Consistent marginals for the spin-½ XXZ chain with a field along z and a field along x

Each site n ∈ ℤ has a spin Sₙ of length ½ (ħ = 1), and

H = Σₙ [SˣₙSˣₙ₊₁ + SʸₙSʸₙ₊₁ + 2 SᶻₙSᶻₙ₊₁ − Sᶻₙ − 1.5 Sˣₙ].

Bound the ground-state energy per site, e, by requiring a cluster's density matrix to look translation invariant.

Gaps and percentages come from the printed, rounded numbers.

On S₁S₂S₃, sharing each term equally among its copies gives

K = (1/2) (Sˣ₁Sˣ₂ + Sʸ₁Sʸ₂ + Sˣ₂Sˣ₃ + Sʸ₂Sʸ₃) + Sᶻ₁Sᶻ₂ + Sᶻ₂Sᶻ₃ − (1/3) (Sᶻ₁ + Sᶻ₂ + Sᶻ₃) − (1/2) (Sˣ₁ + Sˣ₂ + Sˣ₃),

whose translates add up to H. The lowest of the 8 levels of K is −0.98105. So e ≥ −0.982 (bounds are verified and rounded outwards). Averaged over translations, the true state has the same reduced density matrix (marginal) on S₁S₂ and S₂S₃, and minimizing ⟨K⟩ under that condition raises the bound to −0.874. To see what matters, each row below requires one more operator to have the same mean on all its copies in the cluster. Each was picked for its gain and simplicity, from up to 13 tried at that step.

operator | copies' means in the previous optimal density matrix | e ≥ | part of the full gain so far
Sᶻₙ | 0.25, −0.21, 0.25 | −0.951 | 29%
Sˣₙ | 0.30, −0.12, 0.30 | −0.874 | 100%

The multipliers of these conditions add terms that cancel between translates. Rounded, they give the certificate

K′ = 0.5 (Sˣ₁Sˣ₂ + Sʸ₁Sʸ₂) + 0.5 (Sˣ₂Sˣ₃ + Sʸ₂Sʸ₃) + Sᶻ₁Sᶻ₂ + Sᶻ₂Sᶻ₃ − 0.22 Sᶻ₁ − 0.56 Sᶻ₂ − 0.22 Sᶻ₃ − 0.32 Sˣ₁ − 0.86 Sˣ₂ − 0.32 Sˣ₃.

The lowest of the 8 levels of K′ is −0.8747. So e ≥ −0.875. The last row's −0.874 uses the multipliers before rounding, in a separate certificate.

On S₁…S₄, equal shares give −0.8923, and equal marginals on S₁S₂S₃ and S₂S₃S₄ give −0.8123.

operator | copies' means in the previous optimal density matrix | e ≥ | part of the full gain so far
Sˣₙ | 0.37, 0.08, 0.08, 0.37 | −0.8219 | 88%
Sᶻₙ | 0.15, 0.04, 0.04, 0.15 | −0.8129 | 99%

Rounded, the multipliers of these conditions give

K″ = 0.3 (Sˣ₁Sˣ₂ + Sʸ₁Sʸ₂) + 0.4 (Sˣ₂Sˣ₃ + Sʸ₂Sʸ₃) + 0.3 (Sˣ₃Sˣ₄ + Sʸ₃Sʸ₄) + 0.7 Sᶻ₁Sᶻ₂ + 0.6 Sᶻ₂Sᶻ₃ + 0.7 Sᶻ₃Sᶻ₄ − 0.2 Sᶻ₁ − 0.3 Sᶻ₂ − 0.3 Sᶻ₃ − 0.2 Sᶻ₄ − 0.2 Sˣ₁ − 0.55 Sˣ₂ − 0.55 Sˣ₃ − 0.2 Sˣ₄.

The lowest of the 16 levels of K″ is −0.8175. So e ≥ −0.8175. The last row's −0.8129 uses the multipliers before rounding, and the full −0.8123 uses all the conditions, in separate certificates.

Matrix-product states of bond dimension χ give e ≤ −0.775 (χ = 2) and −0.777 (χ = 4 to 32). The best product state found has −0.7272, so the correlation energy is about 0.0498. The table's three lower bounds impose no condition, equal means for the terms of H, and equal marginals. The gap from the third to −0.777 is given relative to the correlation energy.

cluster | states | no condition | terms of H | marginals | gap | time
S₁S₂ | 4 | −1 | −1 | −1 | 448% | 0.3 s
S₁S₂S₃ | 8 | −0.982 | −0.874 | −0.874 | 195% | 0.01 s
S₁…S₄ | 16 | −0.8923 | −0.8125 | −0.8123 | 71% | 0.01 s
S₁…S₅ | 32 | −0.862 | −0.795 | −0.794 | 34% | 0.02 s
S₁…S₆ | 64 | −0.849 | −0.793 | −0.793 | 32% | 0.1 s
S₁…S₇ | 128 | −0.844 | −0.790 | −0.789 | 24% | 3 s

Hence −0.789 ≤ e ≤ −0.777. The lower bound comes from the marginals on S₁…S₇, by a separate certificate that is not printed. On S₁…S₇, operators outside H close 8% of the gap left at −0.790.

uncertified mean | optimum on 3 spins | on 7 | trial state
SˣₙSˣₙ₊₁ + SʸₙSʸₙ₊₁ | −0.243 | −0.134 | −0.120
SᶻₙSᶻₙ₊₁ | −0.171 | −0.143 | −0.148
Sᶻₙ | 0.058 | 0.073 | 0.071
Sˣₙ | 0.154 | 0.197 | 0.194

The optimum has entropy under 0.01 bits on S₁S₂S₃ but 0.92 on S₁S₂, a drop that no translation-invariant state can have. On S₁…S₇ the drop is 0.82 bits.

With coefficient g on O = Sˣₙ, equal marginals within S₁…S₆ and freshly optimized trial states with χ ≤ 16 give:

g | e ≥ | e ≤ | product state | gap | ⟨O⟩ at the optimum | in the trial state
−0.375 | −0.660 | −0.644 | −0.517 | 13% | 0.044 | 0.048
−0.75 | −0.687 | −0.671 | −0.564 | 15% | 0.101 | 0.095
−1.5 | −0.793 | −0.777 | −0.7272 | 32% | 0.158 | 0.194
−2.25 | −0.98153 | −0.97730 | −0.97653 | 549% | 0.310 | 0.367
−3 | −1.32383 | −1.32360 | −1.31178 | 1.9% | 0.479 | 0.480